Grand potential of free fermions on the PtS net at T = 1

The infinite PtS net has sites A, B, C and D in each cell (r₁,r₂,r₃). The bonds are A–B, A–B(−1,0,0), A–D(0,0,−1), A–D(−1,0,−1), B–C, B–C(0,−1,0), C–D, C–D(0,1,0) and their translates, where a bare letter means cell 0. Spinless fermions hop with the one-particle matrix h, whose elements are −1 on every bond, with site energies −1 on A, C and 1 on B, D measured from the chemical potential. With Boltzmann's constant 1, bound W = −T ln 2 − Ω, where Ω is the grand potential per site.

Bounds are rounded outwards (lower ones down, upper ones up), and the gaps between them come from the printed numbers.

Over h's eigenvalues ε, Ω = ⟨ε⟩/2 − T⟨ln 2cosh(ε/2T)⟩. So W is the mean of g(x) = ln cosh((1/2)√x) over the spectrum of x = h². As a sum of T ln(1 + x/ν²) over Matsubara frequencies ν, g has derivatives of alternating sign. The largest absolute row sum of h is 5, so x ≤ 25. The site energies anticommute with the hopping, so x ≥ 1.

Summing the squares in a row of hᵏ gives the diagonal of h²ᵏ.
h²: 5×1² = 5; h⁴: 5² + 2×2² + 8×1² = 41; h⁶: 4×9² + 5² + 10×2² + 24×1² = 413; h⁸: 41² + 2×24² + 8×14² + 6×4² + 28×2² + 8×1² = 4617.

For k = 0, 1, …, the moments mₖ = ⟨xᵏ⟩ begin 1, 5, 41, 413, 4617, 55405, 702113, 9290293. The means of (25 − x)xᵏ begin 20, 84, 612, 5708, 60020, 683012. Those of (x − 1)xᵏ begin 4, 36, 372, 4204, 50788, 646708, and with both factors 64, 528, 5096, 54312.

A Gauss, Radau or Lobatto rule replaces the spectrum by a few weighted nodes with the same moments up to order K, fixing none, one or both ends of x's range as nodes. The others are the roots of a polynomial that is orthogonal under the weight which vanishes at those ends. The rule integrates a Hermite interpolant of g, whose remainder has one sign, so rules with a node at 1 give lower bounds and the others upper bounds.
K = 1: Lobatto gives (5/6) g(1) + (1/6) g(25) ≈ 0.100 + 0.302, so W ≥ 0.402.
   Gauss gives g(5), so W ≤ 0.527.
K = 2: Radau gives (1/2) g(1) + (1/2) g(9) ≈ 0.0601 + 0.4277, so W ≥ 0.487.
   Radau gives (25/26) g(21/5) + (1/26) g(25) ≈ 0.4353 + 0.0698, so W ≤ 0.506.
K = 3: Lobatto gives (27/58) g(1) + 0.5270 g(33/4) + (1/134) g(25) ≈ 0.0559 + 0.4206 + 0.0135, so W ≥ 0.4900.
   Gauss, from the roots of x² − 13x + 24, gives 0.6756 g((13 − √73)/2) + 0.3244 g((13 + √73)/2) ≈ 0.1729 + 0.3195, so W ≤ 0.4924.
K = 4: Radau, from the roots of 6x² − 107x + 405, gives (29/76) g(1) + 0.438476 g(5.45156) + 0.1799455 g(12.3818) ≈ 0.04583 + 0.24848 + 0.19712, so W ≥ 0.49143.
   Radau, from the roots of 162x² − 1961x + 3279, gives 0.633823 g(2.00381) + 0.3640871 g(10.10113) + (29/13876) g(25) ≈ 0.147041 + 0.341070 + 0.003790, so W ≤ 0.49191.
K = 5: Lobatto, from the roots of 148x² − 2454x + 8461, gives 0.363255 g(1) + 0.413944 g(4.88993) + 0.222216577 g(11.6911498) + 0.00058485 g(25) ≈ 0.0436322 + 0.2137905 + 0.2330345 + 0.0010607, so W ≥ 0.491517.
   Gauss, from the roots of 58x³ − 1324x² + 7961x − 9475, gives 0.52912179 g(1.5736190) + 0.37396201 g(7.6070819) + 0.096916198 g(13.646885) ≈ 0.097895 + 0.279493 + 0.114216, so W ≤ 0.491604.
K = 6: Radau, from the roots of 695x³ − 18569x² + 143613x − 296045, gives 0.30694162 g(1) + 0.32428251 g(3.285485) + 0.30991644 g(8.955773) + 0.058859429 g(14.47673) ≈ 0.036868 + 0.118152 + 0.264080 + 0.072473, so W ≥ 0.491573.
   Radau, from the roots of 67075x³ − 1458157x² + 8322921x − 9479869, gives 0.5111538 g(1.51139) + 0.3656777 g(7.150907) + 0.1230126 g(13.0769) + 0.0001559059 g(25) ≈ 0.091038 + 0.259852 + 0.140417 + 0.000283, so W ≤ 0.491590.

Gaps are relative to the last row's midpoint, W ≈ 0.492.
K | W ≥ | W ≤ | gap/W
6 | 0.491573 | 0.491590 | 0.0035%
7 | 0.4915758 | 0.4915789 | 0.00063%
8 | 0.49157768 | 0.49157832 | 0.00013%
9 | 0.49157779 | 0.49157792 | 2.6×10⁻⁵%
These rules and 14 exact moments took 0.5 s. The high-temperature series begins 5/8 − 41/192 + 413/2880 − 8721/71680 ≈ 0.4332. Over a range of T, K = 8 gives:
T | W ≥ | W ≤
4 | 0.153046 | 0.153047
2 | 0.289521 | 0.289522
1 | 0.491577 | 0.491579
1/2 | 0.700823 | 0.700903
1/4 | 0.85188 | 0.85242

Now reverse the hopping's sign on the C–D(0,1,0) bonds.
At A, h²: 5×1² = 5; h⁴: 5² + 2×2² + 8×1² = 41; h⁶: 4×9² + 5² + 6×2² + 24×1² = 397.
At B and D, h²: 5×1² = 5; h⁴: 5² + 2² + 8×1² = 37; h⁶: 2×9² + 2×7² + 5² + 5×2² + 24×1² = 329.
At C, h²: 5×1² = 5; h⁴: 5² + 8×1² = 33; h⁶: 4×7² + 5² + 4×2² + 24×1² = 261.
The moments become 1, 5, 37, 329, 3201, 32805, …, first differing at m₂. With the same K for both models, it takes K = 3 to prove that this lowers Ω, by W ≥ 0.4981 against the old bound, W ≤ 0.4924.